Four strictly correlated electrons in a dot of 14 squares

In the continuous plane, the density ρ is constant on unit squares, listed with their lowest corners: A (3,0) 0.2, B (1,1) 0.2, C (2,1) 0.2, D (3,1) 0.1, E (0,2) 0.3, F (2,2) 0.4, G (3,2) 0.4, H (4,2) 0.4, J (0,3) 0.4, K (2,3) 0.3, L (3,3) 0.3, M (1,4) 0.5, P (2,4) 0.2, Q (3,4) 0.1. Pairs at distance d repel with w = 1/d. V is the least mean repulsion of any plan, a joint distribution of the 4 positions with density ρ.

Bounds on V are rounded outwards (lower ones down, upper ones up). Gaps come from the printed numbers.

With ∫rρ = (9.8, 11.7) and ∫r²ρ ≈ 69.867, the mean d² of a pair is at most (2/3)(69.867 − 232.93/4) ≈ 7.756, which would need a fixed centre of mass. As w is falling and convex in d², V ≥ 2.154.

A plan on cell centres becomes a continuous one, with the same distances, when all particles slide together across their cells. This one gives V ≤ 2.578:
probability | cells | d² | repulsion, rounded
0.1 | AFLM | 5, 9, 20, 2, 5, 5 | 0.447 + 0.333 + 0.224 + 0.707 + 0.447 + 0.447 = 2.605
0.1 | AGJK | 4, 18, 10, 10, 2, 4 | 0.500 + 0.236 + 0.316 + 0.316 + 0.707 + 0.500 = 2.575
0.1 | BGLM | 5, 8, 9, 1, 8, 5 | 0.447 + 0.354 + 0.333 + 1.000 + 0.354 + 0.447 = 2.935
0.1 | BGMQ | 5, 9, 13, 8, 4, 4 | 0.447 + 0.333 + 0.277 + 0.354 + 0.500 + 0.500 = 2.411
0.1 | CGJK | 2, 8, 4, 10, 2, 4 | 0.707 + 0.354 + 0.500 + 0.316 + 0.707 + 0.500 = 3.084
0.1 | CHJK | 5, 8, 4, 17, 5, 4 | 0.447 + 0.354 + 0.500 + 0.243 + 0.447 + 0.500 = 2.491
0.1 | DELM | 10, 4, 13, 10, 5, 5 | 0.316 + 0.500 + 0.277 + 0.316 + 0.447 + 0.447 = 2.303
0.1 | EFHM | 4, 16, 5, 4, 5, 13 | 0.500 + 0.250 + 0.447 + 0.500 + 0.447 + 0.277 = 2.421
0.1 | EFHP | 4, 16, 8, 4, 4, 8 | 0.500 + 0.250 + 0.354 + 0.500 + 0.500 + 0.354 = 2.458
0.1 | FHJP | 4, 5, 4, 17, 8, 5 | 0.500 + 0.447 + 0.500 + 0.243 + 0.354 + 0.447 = 2.491

For a lower bound, take any plan and round each coordinate up or down at random, independently and without bias, to a mesh of spacing h. That adds a variance of h²/6 on average, so if w″ ≤ κ the repulsion rises by at most κh²/6 for each pair and axis, or 2κh² in all. Lowering 1/d to (3c² − d²)/(2c³) for d < c makes κ = 2/c³. Whatever the plan, each cell's weight goes equally to its corners, giving node occupations m. So for any potential u on the nodes, the rounded plan costs at least the mesh bound, Σmu + min(repulsion − Σu), minimized over all their configurations. For h = 1 and c = 2.5, with an optimal u rounded:
y = 0, x = 3, 4: m = 0.05, 0.05; u = 0.057, 0
y = 1, x = 1, 2, 3, 4: m = 0.05, 0.1, 0.125, 0.075; u = 0.178, 0.315, 0.328, 0.21
y = 2, x = 0, 1, 2, 3, 4, 5: m = 0.075, 0.125, 0.2, 0.275, 0.225, 0.1; u = 0.164, 0.399, 0.57, 0.584, 0.435, 0.179
y = 3, x = 0, 1, 2, 3, 4, 5: m = 0.175, 0.175, 0.175, 0.35, 0.275, 0.1; u = 0.231, 0.513, 0.691, 0.679, 0.491, 0.218
y = 4, x = 0, 1, 2, 3, 4: m = 0.1, 0.225, 0.25, 0.225, 0.1; u = 0.192, 0.449, 0.576, 0.563, 0.383
y = 5, x = 1, 2, 3, 4: m = 0.125, 0.175, 0.075, 0.025; u = 0.227, 0.327, 0.285, 0.147
Rounded down, Σmu is 1.738 and the minimum is 0.4905, with particles at (3, 1), (1, 3), (5, 3) and (2, 4).

Finer meshes, with upper bounds from sliding plans across cells of side h (the best of which stands for V in gap/V), give
h | nodes | c | mesh bound | 2κh², rounded up | V ≥ | V ≤ | gap/V | time
1 | 27 | 2.5 | 2.228 | 0.256 | 1.972 | 2.578 | 25% | 0.08 s
1/2 | 82 | 2.2 | 2.342 | 0.094 | 2.248 | 2.465 | 8.8% | 2 s

Averages over the finest plan (uncertified):
one electron in | the others' centre | nearest neighbour
A, around (3.5, 0.5) | (2.3, 3.4) | 2.3
B, around (1.5, 1.5) | (2.7, 3.4) | 2.1
C, around (2.5, 1.5) | (2.3, 3.4) | 1.9
D, around (3.5, 1.5) | (2.0, 3.6) | 1.9
E, around (0.5, 2.5) | (3.0, 3.1) | 2.4
F, around (2.5, 2.5) | (2.6, 3.1) | 1.8
G, around (3.5, 2.5) | (2.0, 3.0) | 1.7
H, around (4.5, 2.5) | (1.8, 3.1) | 1.9
J, around (0.5, 3.5) | (3.1, 2.8) | 2.2
K, around (2.5, 3.5) | (2.4, 2.7) | 1.8
L, around (3.5, 3.5) | (2.1, 2.7) | 1.7
M, around (1.5, 4.5) | (2.8, 2.4) | 2.1
P, around (2.5, 4.5) | (2.5, 2.4) | 2.1
Q, around (3.5, 4.5) | (2.1, 2.8) | 2.1